Casimir bounds for spins 1/2 on a ring of 12 with one edge capped

All 13 sites have spin s = 1/2. H = Σ J Sᵢ·Sⱼ over 14 bonds:
J = 4 on 1–2, 1–12, 2–3, 3–4, 4–5, 5–6, 6–7, 7–8, 8–9, 9–10, 10–11, 11–12
J = −1 on 1–13, 2–13
Bound E₀, the lowest of its 8192 energies, by splitting H into solvable pieces.

Bounds are rounded outwards (lower ones down, upper ones up). Gaps, the slack and its shares come from the printed numbers.

If H is a sum of pieces, E₀ is at least the sum of their lowest eigenvalues. S(A) sums the spins on the sites A, so S(A)² = Σ s(s+1) + 2Σ Sᵢ·Sⱼ. Two such spins of sizes a and b, coupled to c (written a ⊗ b → c), have S(A)·S(B) = [c(c+1) − a(a+1) − b(b+1)]/2. Images are under (1 2)(3 12)(4 11)(5 10)(6 9)(7 8).

Minimizing each bond, E₀ ≥ −12×4×(1/2)×(1/2 + 1) − 2×(1/2)×(1/2) = −36.5. That would need S₁·S(2,12) = −2×0.75 = −1.5, below its minimum −1.

A star is a site with some of its neighbours. A linear program shares the couplings among stars:
  2 S₁·S(2,12) ≥ −2×(1/2)×(1 + 1) = −2; likewise S₂·S(1,3)
  2 S₃·S(2,4) ≥ −2×(1/2)×(1 + 1) = −2; likewise S₁₂·S(1,11)
  2 S₄·S(3,5) ≥ −2×(1/2)×(1 + 1) = −2; likewise S₁₁·S(10,12)
  2 S₅·S(4,6) ≥ −2×(1/2)×(1 + 1) = −2; likewise S₁₀·S(9,11)
  2 S₆·S(5,7) ≥ −2×(1/2)×(1 + 1) = −2; likewise S₉·S(8,10)
  2 S₇·S(6,8) ≥ −2×(1/2)×(1 + 1) = −2; likewise S₈·S(7,9)
  −S₁·S₁₃ ≥ −(1/2)×(1/2) = −0.25; likewise S₂·S₁₃
Pairs in several pieces get their full J: 2×2 = 4 on 1–2, 1–12, 3–4, 4–5, 5–6, 6–7, 7–8 (and pairs equivalent by symmetry). So E₀ ≥ −2×2 − 2×2 − 2×2 − 2×2 − 2×2 − 2×2 − 2×0.25 = −24.5. Triangles such as S(1,2,13)² gain nothing.

Any state's mean energy bounds E₀ from above. A collinear state with 2, 4, 6, 8, 10, 12 down frustrates 2–13 and gives −12×1 − 0.25 + 0.25 = −12. In a coupled state Sᵢ acts as gᵢS(A) (projection theorem), with g = 1 at first. Joining A to B adds the energy K times the product S(A)·S(B), where K = Σ J gᵢgⱼ over the bonds between them:
  Align S(5,7) to 1: g = 1/2.
  Align S(8,10) to 1: g = 1/2.
  S(8,10) with S₉, 1 ⊗ 1/2 → 1/2: product (0.75 − 2 − 0.75)/2 = −1, K = 2×4×(1/2) = 4, energy −4; g scales by (2 − 1)/0.75 = 4/3 and −1/3.
  S(8,9,10) with S₁₂, 1/2 ⊗ 1/2 → 1: product (2 − 0.75 − 0.75)/2 = 0.25, K = 0, energy 0; g scales by 1/2 and 1/2.
  S(8,9,10,12) with S₁₁, 1 ⊗ 1/2 → 1/2: product (0.75 − 2 − 0.75)/2 = −1, K = 4×(1/3) + 4×(1/2) = 10/3, energy −10/3; g scales by (2 − 1)/0.75 = 4/3 and −1/3.
  S(5,7) with S₆, 1 ⊗ 1/2 → 1/2: product (0.75 − 2 − 0.75)/2 = −1, K = 2×4×(1/2) = 4, energy −4; g scales by (2 − 1)/0.75 = 4/3 and −1/3.
  S₂ with S(8…12), 1/2 ⊗ 1/2 → 1: product (2 − 0.75 − 0.75)/2 = 0.25, K = 0, energy 0; g scales by 1/2 and 1/2.
  S₃ with S(5,6,7), 1/2 ⊗ 1/2 → 1: product (2 − 0.75 − 0.75)/2 = 0.25, K = 0, energy 0; g scales by 1/2 and 1/2.
  S(3,5,6,7) with S₄, 1 ⊗ 1/2 → 1/2: product (0.75 − 2 − 0.75)/2 = −1, K = 4×(1/2) + 4×(1/3) = 10/3, energy −10/3; g scales by (2 − 1)/0.75 = 4/3 and −1/3.
  S₁ with S(2,8…12), 1/2 ⊗ 1 → 1/2: product (0.75 − 0.75 − 2)/2 = −1, K = 4×(1/2) + 4×(1/3) = 10/3, energy −10/3; g scales by (0.75 − 1)/0.75 = −1/3 and 4/3.
  S(1,2,8…12) with S(3…7), 1/2 ⊗ 1/2 → 0: product (0 − 0.75 − 0.75)/2 = −0.75, K = 4×(2/3)×(2/3) + 4×(8/27)×(4/9) = 560/243, energy −140/81.
So E₀ ≤ −2×4 − 3×10/3 − 140/81 = −1598/81, with S = 1/2 carried by S₁₃.

method | certified E₀ | relative gap to −21.574
14 bonds | ≥ −36.500 | 69%
+ 19 stars | ≥ −24.500 | 14%
+ 1 triangle | ≥ −24.500 | 14%
+ mixtures of S(A)², S(B)², S(A)·S(B) on pairs, ≤ 6 connected sites, stars or bicliques (0.1 s) | ≥ −24.251 | 12%
SDP, ⟨O†O⟩ ≥ 0 for O linear in the spins (42 moments, <0.1 s) | ≥ −36.086 | 67%
SDP, O quadratic (1137 moments, 2 s) | ≥ −21.617 | 0.20%
collinear | ≤ −12.000 | 44%
coupled | ≤ −19.728 | 8.6%
diagonalization (blocks ≤ 572, 0.1 s) | −21.575 to −21.574 | 0

Uncertified ⟨Sᵢ·Sⱼ⟩, averaged over images, in the ground state (coupled state in brackets): −0.438 (−0.500) on 1–2, −0.454 (−0.333) on 1–12, 0.024 (0.000) on 1–13, −0.444 (−0.500) on 3–4, −0.453 (−0.333) on 4–5, −0.445 (−0.500) on 5–6, −0.452 (−0.500) on 6–7, −0.446 (−0.099) on 7–8. The last split's slack, −21.574 + 24.5 = 2.926, divides among its pieces by how far their means in that state (from unrounded correlations) exceed their minima:
piece | mean | minimum | share with images
−S₁·S₁₃ | −0.024 | −0.25 | 15%
2 S₁·S(2,12) | −1.785 | −2 | 15%
2 S₄·S(3,5) | −1.794 | −2 | 14%
2 S₆·S(5,7) | −1.795 | −2 | 14%
2 S₅·S(4,6) | −1.796 | −2 | 14%
2 S₇·S(6,8) | −1.796 | −2 | 14%
2 S₃·S(2,4) | −1.80 | −2 | 14%

Diagonalization finds S = 1/2 for the ground state. It puts other total spins, led by 3/2, above −20.231, so at least 1.343 higher.